Casimir inequalities for a spin-1 Heisenberg strip with five sites and two triangles per cell

Each cell n ∈ ℤ has spins aₙ, bₙ, cₙ, dₙ and fₙ of length 1 (ħ = 1), and

H = Σₙ [aₙ·bₙ + aₙ·cₙ + bₙ·dₙ + cₙ·dₙ + bₙ·cₙ + dₙ·fₙ + fₙ·aₙ₊₁].

Bound the ground-state energy per cell, e, in exact rationals by adding angular momenta.

Bounds and percentage ranges are rounded outwards (lower ends down, upper ends up), but a fraction's decimal after ≈ is rounded to the nearest. The gap and percentages come from the printed bounds.

Averaged over n, let x = ⟨aₙ·bₙ + aₙ·cₙ + bₙ·dₙ + cₙ·dₙ⟩/4, y = ⟨bₙ·cₙ⟩ and z = ⟨dₙ·fₙ + fₙ·aₙ₊₁⟩/2, so that e = 4x + y + 2z. A block here is two groups of spins, with one coupling inside each and one between them. The pairs in a group of total length A add up to [A(A + 1) − Σs(s + 1)]/2, and groups of lengths A ≥ B have a scalar product in [−B(A + 1), AB]. A block's lowest level, averaged over its images under the lattice's symmetries, is a linear inequality on the means, and a linear program combines these.

Single bonds give x ≥ −2, y ≥ −2 and z ≥ −2, so e ≥ −8 − 2 − 4 = −14.

Blocks of three spins:
- With b₁ + c₁ of length 0, 1 or 2, 2 a₁·(b₁ + c₁) + b₁·c₁ is at least 0 − 2 = −2, −4 − 1 = −5 or −6 + 1 = −5, so 4x + y ≥ −5 (the last optimum had −10).
- f₁·(d₁ + a₂) ≥ −1×(2 + 1), so z ≥ −3/2 (was −2).
Then e = (4x + y) + 2z ≥ −5 − 3 = −8. An optimal point is x = −1, y = −1, z = −3/2.

Blocks of four spins:
- With b₁ + c₁ of length 0, 1 or 2, 2 (a₁ + d₁)·(b₁ + c₁) + 3 b₁·c₁ is at least 0 − 6 = −6, −6 − 3 = −9 or −12 + 3 = −9, so 8x + 3y ≥ −9 (was −11).
- d₁·(b₁ + c₁ + f₁) ≥ −1×(3 + 1), so 2x + z ≥ −4.
Then e = (1/3)(8x + 3y) + (2/3)(2x + z) + (4/3)z ≥ −3 − 8/3 − 2 = −23/3 ≈ −7.6667. An optimal point is x = −5/4, y = 1/3, z = −3/2. Such blocks of five or six gain nothing in x, y and z alone.

Bring in the uncoupled p = ⟨bₙ·fₙ + cₙ·fₙ + fₙ·bₙ₊₁ + fₙ·cₙ₊₁⟩/4, which must cancel in the end:
- With b₁ + c₁ + f₁ of length 0, 1, 2 or 3, 3 d₁·(b₁ + c₁ + f₁) + b₁·c₁ + b₁·f₁ + c₁·f₁ is at least 0 − 3 = −3, −6 − 2 = −8, −9 + 0 = −9 or −12 + 3 = −9, so 6x + y + 3z + 2p ≥ −9.
- With b₁ + c₁ of length 0, 1 or 2, −2 f₁·(b₁ + c₁) + b₁·c₁ is at least 0 − 2 = −2, −2 − 1 = −3 or −4 + 1 = −3, so y − 4p ≥ −3.
Then e = (2/3)(6x + y + 3z + 2p) + (1/3)(y − 4p) ≥ −6 − 1 = −7. An optimal point is x = −3/4, y = −1, z = −3/2, p = 1/2.

All two-group blocks of up to six among seven consecutive spins (ordered a₁, b₁, c₁, d₁, f₁, a₂, …), with 14 unknowns, stay at −7. The uncoupled p was picked with hindsight, by trying subsets of the means in this program's certificate.

From above, take products of blocks in which two groups at full length are coupled to their least total spin. The projection theorem gives the moments, and a bond between blocks has their product. Periods of 1 and 2 cells were searched.
- Single spins, repeated every cell: point a₁, d₁ up and b₁, c₁, f₁ down. Then x = −1, y = 1 and z = −1, so e ≤ −5.
- Pairs: nothing lower was found.
- Up to five spins, repeated every cell: couple b₁ + c₁ + f₁ (spin 3) with a₁ + d₁ (spin 2) to total spin 1, pointing up, so that, for example, ⟨a₁·b₁⟩ = −4/3, ⟨bᶻ₁⟩ = 2/3 and ⟨aᶻ₁⟩ = −1/2. Then x = −4/3, y = 1 and z = (−4/3 − 1/3)/2 = −5/6, so e ≤ −6.

Numerically, weighted clusters of 8 spins certify e ≥ −6.870 (0.2 s for the best cluster tried), and a matrix-product state of bond dimension 32 certifies e ≤ −6.751 (0.9 s). The gap between the rational bounds −7 and −6 is 1.00, about 15% of |e| ≈ 6.751. By the numerical bounds, the rational lower bound's own error is 13 to 25% of that gap.

The matrix-product state has x = −1.320, y = 1.000, z = −1.235 and p = 0.863 (uncertified). Its excess over −7, which includes its own error, is the sum of each inequality's slack times its multiplier:

inequality | slack | multiplier | product
6x + y + 3z + 2p ≥ −9 | 0.101 | 2/3 | 0.067
y − 4p ≥ −3 | 0.548 | 1/3 | 0.183

These products, from the rounded means, add up to 0.250.

With coupling J on the z bonds, e = 4x + y + 2Jz. Leaving out the uncoupled pairs, the inequalities above give:

J | optimal x, y, z | e ≥
0 to 1/3 | −3/2, 1, −1 | −5 − 2J
1/3 to 4 | −5/4, 1/3, −3/2 | −14/3 − 3J